Casimir bounds for spins 3/2 on a ring of 13 with second-neighbour bonds

All 13 sites have spin s = 3/2. H = Σ J Sᵢ·Sⱼ over 26 bonds:
J = 4 on 1–3, 1–12, 2–4, 2–13, 3–5, 4–6, 5–7, 6–8, 7–9, 8–10, 9–11, 10–12, 11–13
J = 1 on 1–2, 1–13, 2–3, 3–4, 4–5, 5–6, 6–7, 7–8, 8–9, 9–10, 10–11, 11–12, 12–13
Bound E₀, the lowest of its 6.7×10⁷ energies, by splitting H into solvable pieces.

Bounds, including those in the coupled state's steps, are rounded outwards (lower ones down, upper ones up). Gaps, the slack and its shares come from the printed numbers.

If H is a sum of pieces, E₀ is at least the sum of their lowest eigenvalues. S(A) sums the spins on the sites A, so S(A)² = Σ s(s+1) + 2Σ Sᵢ·Sⱼ. Two such spins of sizes a and b, coupled to c (written a ⊗ b → c), have S(A)·S(B) = [c(c+1) − a(a+1) − b(b+1)]/2. Images are under the 26 symmetries generated by (2 13)(3 12)(4 11)(5 10)(6 9)(7 8) and (1 2 3 4 5 6 7 8 9 10 11 12 13).

Minimizing each bond, E₀ ≥ −13×(3/2)×(3/2 + 1) − 13×4×(3/2)×(3/2 + 1) = −243.75. That would need S₁·S(2,3,12,13) = −4×3.75 = −15, below its minimum −10.5.

A star is a site with some of its neighbours. A linear program shares the couplings among stars:
  0.5 S₁·S(2,3,12) ≥ −0.5×(3/2)×(9/2 + 1) = −4.125 [26 images]
  S₁·S(3,12) ≥ −(3/2)×(3 + 1) = −6 [13 images]
Pairs in several pieces get their full J: 2×0.5 = 1 on 1–2; 2×1 + 4×0.5 = 4 on 1–3 (and pairs equivalent by symmetry). So E₀ ≥ −26×4.125 − 13×6 = −185.25. No weights do better: ⟨Sᵢ·Sⱼ⟩ = −2.25 on 1–2; −3 on 1–3 (and images) obeys all such inequalities at this energy. But it makes S(1,2,3)² = 11.25 + 2×(−2×2.25 − 3) = −3.75, below its minimum 0.75.

Adding triangles:
  1.75 S₁·S(3,12) ≥ −1.75×(3/2)×(3 + 1) = −10.5 [13 images]
  0.25 S(1,2,3)² ≥ 0.25×(1/2)×(3/2) = 0.1875 [13 images]
Pairs in several pieces get their full J: 2×0.5 = 1 on 1–2; 2×1.75 + 0.5 = 4 on 1–3 (and pairs equivalent by symmetry). Subtract the squares' s(s+1) terms, 9.75×3.75 = 36.5625. So E₀ ≥ −13×10.5 + 13×0.1875 − 36.5625 = −170.625. Bicliques such as S(1,2)·S(3,13) gain nothing.

S(A)², S(B)² and S(A)·S(B) commute, so mixed pieces are solvable too, bonded or not:
  −(1/10) S(1,2,3)·S(5,6,7) + (9/200) S(1,2,3)² + (9/200) S(5,6,7)² is least at 1/2 ⊗ 1/2 → 1: −(1/10)×(1/4) + (9/200)×(3/4) + (9/200)×(3/4) = 17/400 [13 images]
  −(3/100) S(1,2,4)·S(5,11,13) + (1/100) S(1,2,4)² + (3/200) S(5,11,13)² is least at 9/2 ⊗ 9/2 → 9: −(3/100)×(81/4) + (1/100)×(99/4) + (3/200)×(99/4) = 9/800 [26 images]
  (1/20) S(1,6)·S(3,4,8,12) + (1/20) S(1,6)² + (1/100) S(3,4,8,12)² is least at 3 ⊗ 6 → 3: (1/20)×(−21) + (1/20)×12 + (1/100)×42 = −3/100 [13 images]
  (13/50) S₁·S(2,3,12,13) + (9/200) S(2,3,12,13)² is least at 3/2 ⊗ 4 → 5/2: (13/50)×(−15/2) + (9/200)×20 = −21/20 [13 images]
  (153/100) S₁·S(3,12) + (33/200) S(3,12)² is least at 3/2 ⊗ 3 → 3/2: (153/100)×(−6) + (33/200)×12 = −36/5 [13 images]
  (1/100) S₁·S₃ ≥ −(1/100)×(3/2)×(3/2 + 1) = −3/80 [13 images]
Pairs in several pieces get their full J: 2×13/50 + 6×9/100 + 3×1/50 − 4×3/100 = 1 on 1–2; 2×153/100 + 2×13/50 + 3×9/100 + 4×1/20 + 2×3/100 + 2×1/50 + 1/100 − 2×3/100 − 1/10 = 4 on 1–3; 2×9/100 + 2×1/20 + 2×1/50 − 4×3/100 − 2×1/10 = 0 on 1–4; 33/100 + 9/100 + 3×1/50 − 6×3/100 − 3×1/10 = 0 on 1–5; 1/10 + 2×3/100 + 2×1/50 − 2×1/10 = 0 on 1–6; 2×1/20 + 2×3/100 − 2×3/100 − 1/10 = 0 on 1–7 (and pairs equivalent by symmetry). Subtract the squares' s(s+1) terms, (1391/100)×(15/4) = 4173/80. So E₀ ≥ 13×17/400 + 26×9/800 − 13×3/100 − 13×21/20 − 13×36/5 − 13×3/80 − 4173/80 = −31889/200.

Any state's mean energy bounds E₀ from above. A collinear state with 2, 3, 6, 7, 10, 11 down frustrates 1–12, 1–13, 2–3, 4–5, 6–7, 8–9, 10–11, 12–13 and gives −12×9 − 6×2.25 + 7×2.25 + 9 = −96.75. In a coupled state Sᵢ acts as gᵢS(A) (projection theorem), with g = 1 at first. Joining A to B adds the energy K times the product S(A)·S(B), where K = Σ J gᵢgⱼ over the bonds between them:
  Align S(2,11) to 3: g = 1/2.
  Align S(4,8) to 3: g = 1/2.
  S(2,11) with S₁₃, 3 ⊗ 3/2 → 3/2: product (3.75 − 12 − 3.75)/2 = −6, K = 2×4×(1/2) = 4, energy −24; g scales by (12 − 6)/3.75 = 8/5 and −3/5.
  S(2,11,13) with S₇, 3/2 ⊗ 3/2 → 3: product (12 − 3.75 − 3.75)/2 = 2.25, K = 0, energy 0; g scales by 1/2 and 1/2.
  S(2,7,11,13) with S₉, 3 ⊗ 3/2 → 3/2: product (3.75 − 12 − 3.75)/2 = −6, K = 4×(1/2) + 4×(2/5) = 3.6, energy −21.6; g scales by (12 − 6)/3.75 = 8/5 and −3/5.
  S(2,7,9,11,13) with S₃, 3/2 ⊗ 3/2 → 3: product (12 − 3.75 − 3.75)/2 = 2.25, K = 1×(16/25) = 0.64, energy 1.44; g scales by 1/2 and 1/2.
  S(2,3,7,9,11,13) with S₅, 3 ⊗ 3/2 → 3/2: product (3.75 − 12 − 3.75)/2 = −6, K = 4×(1/2) + 4×(2/5) = 3.6, energy −21.6; g scales by (12 − 6)/3.75 = 8/5 and −3/5.
  S(4,8) with S₆, 3 ⊗ 3/2 → 3/2: product (3.75 − 12 − 3.75)/2 = −6, K = 2×4×(1/2) = 4, energy −24; g scales by (12 − 6)/3.75 = 8/5 and −3/5.
  S(2,3,5,7,9,11,13) with S₁₂, 3/2 ⊗ 3/2 → 3: product (12 − 3.75 − 3.75)/2 = 2.25, K = 1×(64/125) + 1×(−48/125) = 0.128, energy 0.288; g scales by 1/2 and 1/2.
  S₁ with S(2,3,5,7,9,11,12,13), 3/2 ⊗ 3 → 3/2: product (3.75 − 3.75 − 12)/2 = −6, K = 1×(32/125) + 4×(2/5) + 4×(1/2) + 1×(−24/125) = 3.664, energy −21.984; g scales by (3.75 − 6)/3.75 = −3/5 and 8/5.
  S(1,2,3,5,7,9,11,12,13) with S(4,6,8), 3/2 ⊗ 3/2 → 3: product (12 − 3.75 − 3.75)/2 = 2.25, K = 4756/3125, energy < 3.43; g scales by 1/2 and 1/2.
  S(1…9,11,12,13) with S₁₀, 3 ⊗ 3/2 → 3/2: product (3.75 − 12 − 3.75)/2 = −6, K = 2×4×(2/5) + 1×(−24/125) + 1×(128/625) = 3.2128, energy −19.2768.
So E₀ ≤ −2×24 − 2×21.6 + 1.44 + 0.288 − 21.984 + 3.43 − 19.2768 < −127.30, with S = 3/2.

method | certified E₀ | relative gap to −143.12
26 bonds | ≥ −243.75 | 70%
+ 143 stars | ≥ −185.25 | 29%
+ 13 triangles | ≥ −170.63 | 19%
+ 13 bicliques | ≥ −170.63 | 19%
91 pieces as above | ≥ −159.45 | 11%
best mixed pieces found on pairs, ≤ 6 connected sites, stars or bicliques (<0.1 s) | ≥ −158.49 | 11%
SDP, ⟨O†O⟩ ≥ 0 for O linear in the spins (6 moments, <0.1 s) | ≥ −183.46 | 28%
SDP, O quadratic (153 moments, 0.2 s) | ≥ −145.76 | 1.8%
collinear | ≤ −96.75 | 32%
coupled | ≤ −127.30 | 11%
matrix-product state (80 multiplets kept, S = 1/2, 4 s) | ≤ −143.12 | 0

Uncertified ⟨Sᵢ·Sⱼ⟩, averaged over images, in the matrix-product state (coupled state in brackets): 0.11 (0.13) on 1–2, −2.78 (−2.48) on 1–3. The last split's slack, −143.12 + 159.445 = 16.325, divides among its pieces by how far their means in that state (from unrounded correlations) exceed their minima:
piece | mean | minimum | share with images
1.53 S₁·S(3,12) + 0.165 S(3,12)² | −6.72 | −7.2 | 38%
−0.1 S(1,2,3)·S(5,6,7) + 0.045 S(1,2,3)² + 0.045 S(5,6,7)² | 0.38 | 0.0425 | 27%
−0.03 S(1,2,4)·S(5,11,13) + 0.01 S(1,2,4)² + 0.015 S(5,11,13)² | 0.109 | 9/800 | 16%
0.26 S₁·S(2,3,12,13) + 0.045 S(2,3,12,13)² | −0.865 | −1.05 | 15%
0.05 S(1,6)·S(3,4,8,12) + 0.05 S(1,6)² + 0.01 S(3,4,8,12)² | 0.017 | −0.03 | 4%
0.01 S₁·S₃ | −0.028 | −0.0375 | 1%
Rounding makes the shares total 101%.